Bounds on the charge gap of 3-aminoacrolein in the Pariser–Parr–Pople model

The molecule is C₃H₅NO, with the SMILES NC=CC=O. Its five heavy atoms, numbered in that order, have one π orbital each, and the four bonds are 1–2–3–4–5. The Hamiltonian is H = −t Σ hᵢⱼ + Σ εᵢnᵢ + U Σ nᵢ↑nᵢ↓ + Σ Vᵢⱼ(nᵢ − zᵢ)(nⱼ − zⱼ), where hᵢⱼ = Σσ (c†ᵢσ cⱼσ + h.c.) hops along a bond. Here t = 2.4 eV and U = 11.26 eV. The site energy εᵢ is −10 eV on nitrogen 1, −4 eV on oxygen 5, and 0 elsewhere. The core charge zᵢ is 2 on atom 1, and 1 elsewhere. The geometry is idealized as flat, with bonds of 1.4 Å and 120° angles; 1–2–3–4 and 2–3–4–5 are trans. The last sum has each pair of atoms once. At r Å apart, Vᵢⱼ is Ohno's form U/√(1 + (Ur/14.4)²) rounded to 0.01 eV, which at the shortest distances gives 7.59 eV at 1.40 Å, 5.25 eV at 2.425 Å and 3.67 eV at 3.704 Å.

E(N) is the lowest energy of this finite lattice model with N π electrons and any spin. We bound Δ = E(7) + E(5) − 2E(6), the model's ionization energy less its electron affinity.

Bounds are rounded outwards (lower ones down, upper ones up). Differences and percentages come from the printed numbers.

The Hückel levels are −10.5761, −5.3964, −2.5820, 0.8511 and 3.7033 eV, so six free electrons close a shell below a gap of 3.4331 eV. Atom by atom, the frontier orbitals are (0.16, −0.50, −0.70, −0.25, 0.43) at −2.5820 eV and (0.15, −0.67, 0.09, 0.64, −0.32) at 0.8511 eV. The interaction alone is least for occupations such as 02111, 12111 and 12112, with 5, 6 and 7 electrons.

energy | N = 5 | N = 6 | N = 7 | second difference
free electrons | −34.5270 | −37.1090 | −36.2579 | 3.4331
least interaction energy | −3.92 | 3.67 | 15.73 | 4.47
best determinant found (upper bounds) | −23.510 | −22.098 | −12.498 | 8.188
numerical eigenvector (upper bounds) | −23.990 | −22.533 | −12.717 | 8.359

The numerical eigenvectors have spins 1/2, 0 and 1/2. To prove Δ > 0, lower bounds on E(5) and E(7) must add up to more than 2×(−22.533) = −45.066 eV. For each N we minimize ⟨H⟩ over moments for which ⟨A†B⟩ is a positive semidefinite matrix and ⟨A†(Σnᵢ − N)⟩ = 0, and verify the dual solution in interval arithmetic. For N = 5 and 7 every multiplet has a member with total Sᶻ = ½, so that is fixed too. Operators that lead to an impossible sector are set to annihilate the state. Rung 0 draws A and B from 1, cᵢσ, nᵢ, nᵢ↑nᵢ↓, cᵢ↑cᵢ↓ and the spins Sᵢ, and each later rung adds a family, all together with adjoints, spin-rotated images and i ↔ j.

rung | added | most moments | seconds | E(5) ≥ | E(6) ≥ | E(7) ≥ | Δ ≥ | Δ ≤
0 | – | 145 | 0.2 | −27.198 | −25.059 | −14.670 | 3.198 | 13.411
1 | nᵢ↓cᵢ↑ on the 5 atoms | 205 | 0.2 | −25.130 | −23.655 | −13.728 | 6.208 | 10.603
2 | c†c and cc on all 10 pairs (the D, Q and G conditions) | 595 | 3.0 | −24.019 | −22.564 | −12.718 | 8.329 | 8.421
3 | Sᶻᵢcⱼ↑ + S⁻ᵢcⱼ↓ on the 4 bonds | 685 | 3.5 | −24.018 | −22.562 | −12.718 | 8.330 | 8.417
4 | nᵢcⱼ↑ on the 4 bonds | 841 | 4.5 | −24.013 | −22.549 | −12.718 | 8.335 | 8.391

Rung 0 is the first to prove Δ > 0. By the last, six electrons are favoured over both 5 and 7 for every chemical potential between −22.533 + 24.013 = 1.480 and −12.718 + 22.533 = 9.815 eV. From rung 1 on, the interaction provably widens the free gap of 3.4331 eV. Rung 2 shows that the determinants' 8.188 eV is too low. The last brackets on the three energies are 0.023, 0.016 and 0.001 eV wide, which makes that on Δ 0.056 eV wide, or 0.67% of the trial states' |Δ|.

Rung 4 gives these bounds when it is told less about the sector.

rung 4 with | E(5) ≥ | E(6) ≥ | E(7) ≥ | Δ ≥ | Δ ≤
no condition on Sᶻ | −24.061 | −22.549 | −12.734 | 8.271 | 8.391
only ⟨Σnᵢ⟩ = N | −24.066 | −22.553 | −12.739 | 8.261 | 8.399

These are some of the last rung's uncertified moments, with the trial states' in brackets.

moment | N = 5 | N = 6 | N = 7
⟨n₁⟩ | 1.256 (1.257) | 1.708 (1.710) | 1.873 (1.873)
⟨n₂⟩ | 0.940 (0.938) | 0.987 (0.985) | 1.253 (1.253)
⟨n₃⟩ | 0.893 (0.891) | 1.151 (1.152) | 1.187 (1.187)
⟨n₄⟩ | 0.743 (0.744) | 0.665 (0.660) | 0.885 (0.885)
⟨n₅⟩ | 1.167 (1.170) | 1.490 (1.493) | 1.802 (1.802)
Σ⟨nᵢ↑nᵢ↓⟩ | 0.927 (0.938) | 1.789 (1.800) | 2.424 (2.424)